Pairing of 16 active electrons in levels of a periodic 6×6 tight-binding lattice: quasi-spin bounds

Above two frozen levels, the model keeps seven levels at ε = 0, 1, 2, 3, 4, 5, 6 (in model units), with room for Ω = 4, 4, 10, 4, 4, 4, 1 time-reversed pairs. All 16 electrons are paired (seniority 0). With p_j pairs in level j, and S₊ = Σ S_j₊ creating a pair in any state,
H = 2 p₂ + 4 p₃ + 6 p₄ + 8 p₅ + 10 p₆ + 12 p₇ − G S₊S₋, G = 0.5.
Bound the lowest energy E in this sector.

Bounds are rounded outwards (lower ones down, upper ones up), and the terms that go into them to the safe side. Gaps come from the printed numbers, unless stated otherwise.

The levels are quasi-spins 2, 2, 5, 2, 2, 2, 1/2, with S_j₊S_j₋ = p_j(Ω_j − p_j + 1). The Fermi sea p = (4, 4, 0, 0, 0, 0, 0) gives E ≤ 8 − 0.5·(4·1 + 4·1) = 4. The total quasi-spin is ≤ 31/2, so its Casimir gives S₊S₋ ≤ 8·24 = 192 and E ≥ 8 − 0.5·192 = −88. The state φ that attains 192 fills each level to 8/31, and has energy (8/31)·156 − 96 ≤ −55.7.

Pair vibrations (RPA). Close the lowest two levels, with eight pairs and energy 8. Let b = S_j₋/√Ω_j above and S_j₊/√Ω_j below. Then b†b is at most the number of excitations and [b, b†] ≤ 1, so Bogoliubov's sum of squares for true bosons, if stable, still bounds H from below. Give the bosons the coupling 0.057, and bound the other 0.443 of G by the Casimir. The modes solve
4/z + 4/(z − 2) + 10/(4 − z) + 4/(6 − z) + 4/(8 − z) + 4/(10 − z) + 1/(12 − z) = 1/0.057.
At z = 2.69 the left side is at most 1.487 + 5.798 + 7.634 + 1.209 + 0.754 + 0.548 + 0.108 < 1/0.057, so this chemical potential is stable, and the roots below that are ≤ 0.26 and 2.69. Their shifts from the closed levels give the zero-point energy, so E ≥ 8 − (0.26 − 0) − (2.69 − 2) − 0.443·192 ≥ −78.1.

Cauchy–Schwarz. With weights w = 0.16, 0.13, 0.3, 0.13, 0.13, 0.12, 0.03 of sum 1, S₊S₋ ≤ Σ S_j₊S_j₋/w_j, so H ≥ Σ f_j(p_j) with convex f_j:
f₁ = −(0.5/0.16) p(5 − p), increments −12.5, −6.3, 0, 6.3
f₂ = 2 p − (0.5/0.13) p(5 − p), increments −13.4, −5.7, 2.0, 9.7
f₃ = 4 p − (0.5/0.3) p(11 − p), increments −12.7, −9.3, −6.0, −2.7, …, 17.3
f₄ = 6 p − (0.5/0.13) p(5 − p), increments −9.4, −1.7, 6.0, 13.7
f₅ = 8 p − (0.5/0.13) p(5 − p), increments −7.4, 0.3, 8.0, 15.7
f₆ = 10 p − (0.5/0.12) p(5 − p), increments −6.7, 1.7, 10.0, 18.3
f₇ = 12 p − (0.5/0.03) p(2 − p), increments −4.7
The 8 smallest increments end at −6.3 (next: −6.0) and give p = (2, 1, 2, 1, 1, 1, 0), so E ≥ −18.75 − 13.39 − 22 − 9.39 − 7.39 − 6.67 + 0 ≥ −77.6.

Two-level pieces. Write H as a sum of six pieces, each with one step of the spectrum and a share of G, so that E is at least the sum of their minima. With q pairs above level k, a piece is tridiagonal in q, for two quasi-spins that Perron–Frobenius makes maximal.
k | piece | quasi-spins | q | lowest ≥
1 | 2 q − 0.1 S₊S₋ | 2, 27/2 | 4 to 8 | −6.36
2 | 2 q − 0.125 S₊S₋ | 4, 23/2 | 0 to 8 | −13.49
3 | 2 q − 0.115 S₊S₋ | 9, 13/2 | 0 to 8 | −16.94
4 | 2 q − 0.095 S₊S₋ | 11, 9/2 | 0 to 8 | −15.04
5 | 2 q − 0.06 S₊S₋ | 13, 5/2 | 0 to 5 | −10.13
6 | 2 q − 0.005 S₊S₋ | 15, 1/2 | 0 to 1 | −0.93
Piece 1 has diagonal (−2, −2.1, −1.8, −1.1, 0) and off-diagonal −0.1·(√460, √792, √882, √640). Shifted by 6.36, its pivots are 4.36, 3.20, 2.09, 1.04, 0.19 > 0.
Piece 5 has diagonal (−9.12, −6.7, −4.04, −1.14, 2, 5.38) and off-diagonal −0.06·(√760, √1120, √1134, √880, √460). Shifted by 10.13, its pivots are 1.01, 0.721, 0.498, 0.800, 8.17, 15 > 0.
Piece 6 has diagonal (−0.92, 1.155) and off-diagonal −0.005·(√184). Shifted by 0.93, its pivots are 0.0100, 1.6 > 0.
Summing all six, E ≥ −62.89.

Barta. No off-diagonal element of H is positive, so E is at least the least local energy Hψ/ψ of any ψ > 0. With the amplitude Π x_j^p_j on each placement of the 8 pairs, Hψ/ψ = Σ 2ε_j p_j − G[8 + (Σ p_j/x_j)(Σ (Ω_j − p_j) x_j)]. For x = 1, 0.869, 0.747, 0.658, 0.591, 0.534, 0.487, the five lowest of the 1,694 fillings p and the highest are
(4, 4, 0, 0, 0, 0, 0): 8 − 0.5·(8 + 8.603·15.089) ≥ −60.91
(0, 0, 4, 4, 0, 0, 0): 40 − 0.5·(8 + 11.434·16.945) ≥ −60.88
(4, 0, 4, 0, 0, 0, 0): 16 − 0.5·(8 + 9.3548·15.577) ≥ −60.86
(4, 3, 1, 0, 0, 0, 0): 10 − 0.5·(8 + 8.791·15.211) ≥ −60.86
(0, 0, 0, 4, 4, 0, 0): 56 − 0.5·(8 + 12.8473·17.569) ≥ −60.86
(4, 0, 0, 0, 0, 3, 1): 42 − 0.5·(8 + 11.6714·16.476) ≥ −58.15
So E ≥ −60.91.

The projected BCS state (S₁₊ + 0.86 S₂₊ + 0.75 S₃₊ + 0.66 S₄₊ + 0.59 S₅₊ + 0.52 S₆₊ + 0.47 S₇₊)⁸|0⟩/8! has a squared norm of about 55573, the t⁸ coefficient of (1 + t)⁴ (1 + 0.7396 t)⁴ (1 + 0.5625 t)¹⁰ (1 + 0.4356 t)⁴ (1 + 0.3481 t)⁴ (1 + 0.2704 t)⁴ (1 + 0.2209 t). It has ⟨p⟩ ≈ 1.61, 1.32, 2.71, 0.889, 0.740, 0.596, 0.125 and, from unrounded values, Σ 2ε_j⟨p_j⟩ ≤ 32.2049 and ⟨S₊S₋⟩ ≥ 184.1185, so E ≤ 32.2049 − 0.5·184.1185 ≤ −59.854. Barta's least and greatest local energies Hψ/ψ for a converged ψ > 0 (1,694 components, 70 ms) give −59.857 ≤ E ≤ −59.856, with ⟨p⟩ ≈ 1.61, 1.33, 2.72, 0.888, 0.729, 0.602, 0.126. That upper bound is a gain of 63.856 on the sea, of which this projected state misses 0.0031%.

The column G = 0.5 gives the gap from each lower bound above to −59.856, as a share of that gain. The other two use their own gains, and retuned, unrounded bounds.
method | G = 0.125 | G = 0.5 | G = 2 | time
Casimir | 405% | 44% | 9.3% | <1 ms
bosons | 185% | 29% | 6.3% | 0.2 s
Cauchy–Schwarz | 68% | 28% | 24% | 0.1 s
two-level pieces | 94% | 4.8% | 0.27% | 0.2 s
Barta | 44% | 1.7% | 0.084% | 80 ms